Adsorbed layer on the two-sublattice honeycomb lattice, with V₁, V₂, W, ε_A and ε_B

The infinite two-sublattice honeycomb lattice consists of the integer points (x, y) with x − y ≡ 1 (type A) or 2 (type B) mod 3, with metric R² = x² + xy + y². Each site has an occupation n = 0 or 1, and H = Σ V nᵢnⱼ + Σ W nᵢnⱼnₖ, counting each pair once, with couplings labelled by symmetry class. A particle also costs ε_A on type A and ε_B on type B. The particles model adatoms on the fcc (A) and hcp (B) hollows of a (111) face, ignoring any lower symmetry of the substrate. W acts on every image of the triangle (1,0), (0,1), (0,2) (3/2 per site).

class | R² | example | pairs per site
1 | 1 | (1,0) to (0,1), A–B | 3/2
2 | 3 | (1,0) to (0,2), A–A | 3/2

Bound the least energy per site E₀ at each coverage θ from 0 to 1, for (V₁, V₂, W, ε_A, ε_B) = (5, 1, 1, 5, 0), (3, 1, −1, 0, 3), (12, 5, −2, 0, 5), (8, 1, 3, 0, 6) and (8, 3, −2, 0, 7).

With spatial averages θ = ⟨n⟩, P = ⟨nᵢnⱼ⟩ and T = ⟨nᵢnⱼnₖ⟩, the energy per site is E = (3/2)V₁P₁ + (3/2)V₂P₂ + (3/2)WT + (1/2)ε_A θ_A + (1/2)ε_B θ_B. An inequality that holds in every state of a small cluster can be averaged over all the cluster's symmetry images. That makes it a linear constraint on these moments in any configuration, periodic or not. Below, a, b, c, … are the values on a cluster's sites, in order, and brackets give the classes of their pairs. Coexisting domains of two structures attain the chord between their points (θ, E). Kanamori's method proves a chord to be E₀ by writing E minus the chord as a sum of nonnegative terms. Overall θ = (θ_A + θ_B)/2.

For (5, 1, 1, 5, 0), E = (5/2)θ_A + (15/2)P₁ + (3/2)P₂ + (3/2)T. A search of periodic cells suggests these structures, with moments (θ_A, θ_B, P₁, P₂, T):
I: the empty lattice; (0, 0, 0, 0, 0); θ = 0, E = 0
II: vacancies on type A and particles on type B; (0, 1, 0, 0, 0); θ = 1/2, E = 0
III: vacancies only at (1,0), (0,2), with periods (3,0), (0,3) (6-site √3×√3 cell); (1/3, 1, 1/3, 0, 0); θ = 2/3, E = 10/3
IV: vacancies only at (1,0), with periods (3,0), (0,3) (6-site √3×√3 cell); (2/3, 1, 2/3, 1/3, 1/3); θ = 5/6, E = 23/3
V: the full lattice; (1, 1, 1, 1, 1); θ = 1, E = 13

Chord I–II is exact, as E = (5/2)θ_A + (15/2)P₁ + (3/2)P₂ + (3/2)T ≥ 0.
On the pair a (1,0), b (0,1) [types AB; in class 1], L₁ = ⟨(1−a)(1−b)⟩ = 1 − θ_A − θ_B + P₁ ≥ 0.
Chord II–III is exact, as E − (20θ − 10) = (15/2)L₁ + (5/2)(1 − θ_B) + (3/2)P₂ + (3/2)T ≥ 0.
On the equilateral triangle a (1,0), b (−1,1), c (0,2) [types AAA; all pairs in class 2], the integer N = a+b+c has ⟨N⟩ = 3θ_A and ⟨N²⟩ = 3θ_A + 6P₂, so (N−1)(N−2) ≥ 0 gives L₂ = 1 − 3θ_A + 3P₂ ≥ 0.
On (1,0), (0,1), (0,2) [types ABA; ab, bc in class 1; ac in 2; abc in T], ⟨a(1−b)(1−c) + c(1−a)(1−b)⟩ = 2θ_A − 2P₁ − 2P₂ + 2T, so L₃ = θ_A − P₁ − P₂ + T ≥ 0.
Chord III–IV is exact, as E − (26θ − 14) = 9L₁ + L₂ + (3/2)L₃ + 4(1 − θ_B) ≥ 0.
On (1,0), (0,2) [types AA; in class 2], L₄ = ⟨(1−a)(1−b)⟩ = 1 − 2θ_A + P₂ ≥ 0.
Chord IV–V is exact, as E − (32θ − 19) = 9L₁ + (3/2)L₃ + 3L₄ + 7(1 − θ_B) ≥ 0.

So at chemical potential μ the ground state has θ = 1/2 for 0 < μ < 20, θ = 2/3 for 20 < μ < 26 and θ = 5/6 for 26 < μ < 32. A linear program at fixed θ also bounds E₀, starting from the range that the one-site moments leave each term alone (Fréchet's inequalities). At the θ of II, III and IV these already give E₀ ≥ 0, 10/3 and 23/3, which they attain. The L add nothing there.

For (3, 1, −1, 0, 3), E = (3/2)θ_B + (9/2)P₁ + (3/2)P₂ − (3/2)T. The candidates are:
I: θ = 0, E = 0
VI: particles only at (1,0), with periods (3,0), (0,3) (6-site √3×√3 cell); (1/3, 0, 0, 0, 0); θ = 1/6, E = 0
VII: particles only at (1,0), (0,2), with periods (3,0), (0,3) (6-site √3×√3 cell); (2/3, 0, 0, 1/3, 0); θ = 1/3, E = 1/2
II: θ = 1/2, E = 3/2
V: θ = 1, E = 6

On (1,0), (0,1), (0,2) [types ABA; ab, bc in class 1; abc in T], ⟨ab(1−c) + bc(1−a)⟩ = 2P₁ − 2T, so L₅ = P₁ − T ≥ 0.
Chord I–VI is exact, as E = (3/2)L₅ + (3/2)θ_B + 3P₁ + (3/2)P₂ ≥ 0.
Chord VI–VII is exact, as E − (3θ − 1/2) = (1/2)L₂ + (3/2)L₅ + 3P₁ ≥ 0.
On the sites of L₃, L₆ = ⟨(1−a)(1−b)(1−c)⟩ = 1 − 2θ_A − θ_B + 2P₁ + P₂ − T ≥ 0.
Chord VII–II is exact, as E − (6θ − 3/2) = (3/2)L₆ + (3/2)P₁ ≥ 0.
Chord II–V is exact, as E − (9θ − 3) = (3/2)L₁ + (3/2)L₆ ≥ 0.
So θ = 1/6 for 0 < μ < 3, θ = 1/3 for 3 < μ < 6 and θ = 1/2 for 6 < μ < 9.

For (12, 5, −2, 0, 5), E = (5/2)θ_B + 18P₁ + (15/2)P₂ − 3T. The candidates are:
I: θ = 0, E = 0
VI: θ = 1/6, E = 0
II: θ = 1/2, E = 5/2
III: θ = 2/3, E = 17/2
IV: θ = 5/6, E = 16
V: θ = 1, E = 25

Chord I–VI is exact, as E = 3L₅ + (5/2)θ_B + 15P₁ + (15/2)P₂ ≥ 0.
On the centred triangle a (1,0), b (−1,1), c (0,1), d (0,2) [types AABA; ac, bc, cd in 1; ab, ad, bd in 2], N = a+b+c+d has ⟨N⟩ = 3θ_A + θ_B and ⟨N²⟩ = 3θ_A + θ_B + 6P₁ + 6P₂, so (N−1)(N−2) ≥ 0 gives L₇ = 1 − 3θ_A − θ_B + 3P₁ + 3P₂ ≥ 0.
Chord VI–II is exact, as E − ((15/2)θ − 5/4) = 3L₅ + (5/4)L₇ + (45/4)P₁ + (15/4)P₂ ≥ 0.
Chord II–III is exact, as E − (36θ − 31/2) = 12L₁ + 3L₆ + (1/2)(1 − θ_B) + (9/2)P₂ ≥ 0.
Chord III–IV is exact, as E − (45θ − 43/2) = 12L₁ + (3/2)L₂ + 3L₆ + 5(1 − θ_B) ≥ 0.
Chord IV–V is exact, as E − (54θ − 29) = 12L₁ + (9/2)L₄ + 3L₆ + (19/2)(1 − θ_B) ≥ 0.
So θ = 1/6 for 0 < μ < 15/2, θ = 1/2 for 15/2 < μ < 36, θ = 2/3 for 36 < μ < 45 and θ = 5/6 for 45 < μ < 54.

For (8, 1, 3, 0, 6), E = 3θ_B + 12P₁ + (3/2)P₂ + (9/2)T. The candidates are:
I: θ = 0, E = 0
VI: θ = 1/6, E = 0
VII: θ = 1/3, E = 1/2
VIII: particles on type A and vacancies on type B; (1, 0, 0, 1, 0); θ = 1/2, E = 3/2
III: θ = 2/3, E = 7
IV: θ = 5/6, E = 13
V: θ = 1, E = 21

Chord I–VI is exact, as E = 3θ_B + 12P₁ + (3/2)P₂ + (9/2)T ≥ 0.
Chord VI–VII is exact, as E − (3θ − 1/2) = (1/2)L₂ + (3/2)θ_B + 12P₁ + (9/2)T ≥ 0.
Chord VII–VIII is exact, as E − (6θ − 3/2) = (3/2)L₄ + 12P₁ + (9/2)T ≥ 0.
On the sites of L₇, N = a+b+c+d has ⟨N⟩ = 3θ_A + θ_B and ⟨N²⟩ = 3θ_A + θ_B + 6P₁ + 6P₂, so (N−2)(N−3) ≥ 0 gives L₈ = 3 − 6θ_A − 2θ_B + 3P₁ + 3P₂ ≥ 0.
Chord VIII–III is exact, as E − (33θ − 15) = (21/2)L₁ + 3L₃ + (3/2)L₈ + (3/2)T ≥ 0.
Chord III–IV is exact, as E − (36θ − 17) = (21/2)L₁ + (9/2)L₃ + 2L₈ + (1/2)(1 − θ_B) ≥ 0.
Chord IV–V is exact, as E − (48θ − 27) = (33/2)L₁ + (9/2)L₃ + 6L₄ + (9/2)(1 − θ_B) ≥ 0.
So θ = 1/6 for 0 < μ < 3, θ = 1/3 for 3 < μ < 6, θ = 1/2 for 6 < μ < 33, θ = 2/3 for 33 < μ < 36 and θ = 5/6 for 36 < μ < 48.

For (8, 3, −2, 0, 7), E = (7/2)θ_B + 12P₁ + (9/2)P₂ − 3T. The candidates are:
I: θ = 0, E = 0
VI: θ = 1/6, E = 0
VII: θ = 1/3, E = 3/2
II: θ = 1/2, E = 7/2
III: θ = 2/3, E = 15/2
IV: θ = 5/6, E = 12
V: θ = 1, E = 17

Chord I–VI is exact, as E = 3L₅ + (7/2)θ_B + 9P₁ + (9/2)P₂ ≥ 0.
Chord VI–VII is exact, as E − (9θ − 3/2) = (1/2)L₂ + 3L₅ + L₇ + 6P₁ ≥ 0.
Chord VII–II is exact, as E − (12θ − 5/2) = (3/2)L₅ + (3/2)L₆ + L₇ + (9/2)P₁ ≥ 0.
Chord II–III is exact, as E − (24θ − 17/2) = 5L₁ + (7/2)L₆ + P₂ + (1/2)T ≥ 0.
Chord III–IV is exact, as E − (27θ − 21/2) = (9/2)L₁ + 3L₆ + (1/2)L₈ + (3/2)(1 − θ_B) ≥ 0.
Chord IV–V is exact, as E − (30θ − 13) = 6L₁ + (3/2)L₄ + 3L₆ + (5/2)(1 − θ_B) ≥ 0.
So θ = 1/6 for 0 < μ < 9, θ = 1/3 for 9 < μ < 12, θ = 1/2 for 12 < μ < 24, θ = 2/3 for 24 < μ < 27 and θ = 5/6 for 27 < μ < 30. At θ = 1/2 the linear program's bound, with Fréchet's inequalities always kept, drops from 7/2 to 13/4 without L₆. No other single L matters there.

The searches whose results were kept took 0.7 s.